The 5dπ level of NaH¹¹⁺ at R = 2.5 bohr

An electron in ℝ³ has H = −½Δ − 11/r_A − 1/r_B in atomic units, with A and B fixed 2.5 apart. In ξ = (r_A+r_B)/2.5 and η = (r_B−r_A)/2.5, 5dπ has axial angular momentum m = 1, 2 nodes in ξ and one node in η. We enclose the 5dπ eigenvalue E.

Bounds are rounded outwards (lower ones down, upper ones up). Gaps and percentages come from the printed numbers, unless stated otherwise.

At R = 0 the level is the 5d state of charge 12, at −72/25. 4pπ and 5dπ never cross, so at large R they end at −121/32 (n = 4 on A) and −121/50 (n = 5 on A), 5dπ with parabolic numbers n₁ = 2, n₂ = 1.

With E = −(8/25)p², 2r_Ar_B(H−E) splits into
X = −∂(ξ²−1)∂ + 1/(ξ²−1) + p²(ξ²−1) − 30ξ on ξ > 1 and Y = −∂(1−η²)∂ + 1/(1−η²) + p²(1−η²) − 25η on |η| < 1.
Let α be X's third eigenvalue, and β Y's second. Both grow with p, and they cancel at the p of 5dπ. So any p and λ with α ≥ λ ≥ −β prove E ≥ −(8/25)p², and the reverse inequalities prove the reverse.

For a lower bound take p = 2.91 and λ = −6.7, and put ν = 30/2p = 500/97 and x = 5.82(ξ−1). Expand in Laguerre functions, f = √x e^(−x/2) Σ cₖLₖ⁽¹⁾(x), whose squared norms go as the binomials C(k+1,1). X is the diagonal 11.64(k+1) − ν(ν−1) − 30, plus D†D with D = x d/dx + x/2 − 403/97, minus 2.91/(x+11.64). D†D is a sum of squares that link neighbouring k. The last term is −1/4 plus more squares, since f²x/(x+11.64) is the minimum of (f−d)² + xd²/11.64 over a second series d with coefficients dₖ. Dropping the squares that reach k ≥ 4 can only lower X + 6.7. It leaves a diagonal tail ≥ 13.2 and this form, exact in the proof and rounded here:
−33.33c₀² − 43.37c₁² − 30.14c₂² + 6.377c₃² + (3.655c₀ + 2c₁)² + 2(2.655c₁ + 3c₂)² + 3(1.655c₂ + 4c₃)² + 0.25(c₀ − d₀)² + 0.5(c₁ − d₁)² + 0.75(c₂ − d₂)² + (c₃ − d₃)² + 0.04296(d₀ − d₁)² + 0.1289(d₁ − d₂)² + 0.2577(d₂ − d₃)².
Gaussian elimination, here and below on the exact form, gives the pivots 0.293 (d₀), −19.9 (c₀), 0.666 (d₁), −22.5 (c₁), 1.11 (d₂), 7.50 (c₂), 1.19 (d₃), 2.61 (c₃). Each negative one counts an eigenvalue under λ, and with 2 negative pivots, α ≥ −6.7.

On series Σ (2l+1)uₗPₗ⁽¹⁾(η) of associated Legendre functions, Y − 6.7 has the form Σ C(l+1,2)[(2l+1)(l²+l−31.7)uₗ² + 25(l+2)(uₗ−uₗ₊₁)² + 8.4681(l+2)(l+3)(uₗ−uₗ₊₂)²/(2l+3)]. Dropping the squares that reach l ≥ 8 leaves a tail ≥ 40.3 and this symmetric 7×7 band matrix:
l | diagonal | to l+1 | to l+2 | pivot
1 | 6.223 | −75 | −20.32 | 6.22
2 | 62.08 | −300 | −72.58 | −842
3 | 412.3 | −750 | −169.4 | 699
4 | 1593 | −1500 | −323.3 | 892
5 | 4561 | −2625 | −547.2 | 1391
6 | 9960 | −4200 | – | 2341
7 | 14953 | – | – | 1952
With one negative pivot, β ≥ 6.7 and E ≥ −(8/25)(2.91)² ≥ −2.710.

For an upper bound keep every square, but set the coefficients with k ≥ 4 or l ≥ 8 to zero, which can only raise α and β. At p = 2.89, λ = −6.9 and ν = 1500/289, X + 6.9 gives
−33.54c₀² − 43.96c₁² − 31.26c₂² + 4.564c₃² + (3.690c₀ + 2c₁)² + 2(2.690c₁ + 3c₂)² + 3(1.690c₂ + 4c₃)² + 4(0.6903c₃)² + 0.25(c₀ − d₀)² + 0.5(c₁ − d₁)² + 0.75(c₂ − d₂)² + (c₃ − d₃)² + 0.04325(d₀ − d₁)² + 0.1298(d₁ − d₂)² + 0.2595(d₂ − d₃)² + 0.4325d₃²,
with pivots 0.293 (d₀), −19.9 (c₀), 0.667 (d₁), −22.6 (c₁), 1.11 (d₂), 6.97 (c₂), 1.63 (d₃), −3.69 (c₃), so α < −6.9. Y − 6.9 gives Σ C(l+1,2)[(2l+1)(l²+l−31.9)uₗ² + 25(l+2)(uₗ−uₗ₊₁)² + 8.3521(l+2)(l+3)(uₗ−uₗ₊₂)²/(2l+3)]:
l | diagonal | to l+1 | to l+2 | pivot
1 | 5.345 | −75 | −20.05 | 5.35
2 | 58.09 | −300 | −71.59 | −994
3 | 401.3 | −750 | −167.0 | 666
4 | 1569 | −1500 | −318.9 | 822
5 | 4518 | −2625 | −539.7 | 1051
6 | 10743 | −4200 | – | 404
7 | 22400 | – | – | −63526
With 2 negative pivots, β < 6.9 and E < −2.672.

Keeping N Laguerre and L Legendre terms, and tuning p, gives these bounds on E. The spreads are the distances between the two bounds on α, and on β, at the true p.
N | L | α spread | β spread | lower | upper | gap/(−E) | time
0 | 0 | – | – | −7.04 | none | – | 5 ms
4 | 3 | 0.05 | 19 | −3.90 | −2.21 | 63% | 10 ms
4 | 5 | 0.05 | 4 | −2.99 | −2.63 | 13% | 8 ms
4 | 7 | 0.05 | 0.2 | −2.702 | −2.686 | 0.59% | 8 ms
5 | 9 | 0.0001 | 0.0009 | −2.689559 | −2.689487 | 0.0027% | 7 ms
6 | 11 | 2×10⁻⁶ | 2×10⁻⁶ | −2.68949519 | −2.68949493 | 9.7×10⁻⁶% | 9 ms
The first row, with no squares, solves 12p + 15/p − 225/p² = 49.25. With long cuts but one whole group of squares omitted, the bound is −4.74 without 25(1−η) (76% too low), −3.36 without D†D (25% too low), −3.22 without p²(1−η²) (20% too low) and −2.6945 without the differences of the dₖ (0.19% too low).

Uncertified, the eigenfunctions of X and Y for 5dπ have ⟨ξ⟩ = 1.988, ⟨ξ²⟩ = 4.741, ⟨η⟩ = 0.482 and ⟨η²⟩ = 0.342. So ⟨1/r_A⟩ = (4/5)(1.988 + 0.482)/(4.741 − 0.342) = 0.449, ⟨1/r_B⟩ = (4/5)(1.988 − 0.482)/(4.741 − 0.342) = 0.274. Their unrounded values give ⟨−½Δ⟩ = 2.53 and, by the virial theorem, dE/dR = 0.065.

Going through the components of 5d, cuts that reach a gap of 0.01% before rounding give:
level | ξ, η nodes | p | N | L | E
5dσ | 2, 2 | 2.9 | 5 | 10 | [−2.7358, −2.7355]
5dπ | 2, 1 | 2.9 | 5 | 9 | [−2.6896, −2.6894]
5dδ | 2, 0 | 2.9 | 4 | 8 | [−2.6580, −2.6576]
This proves 5dσ < 5dπ < 5dδ.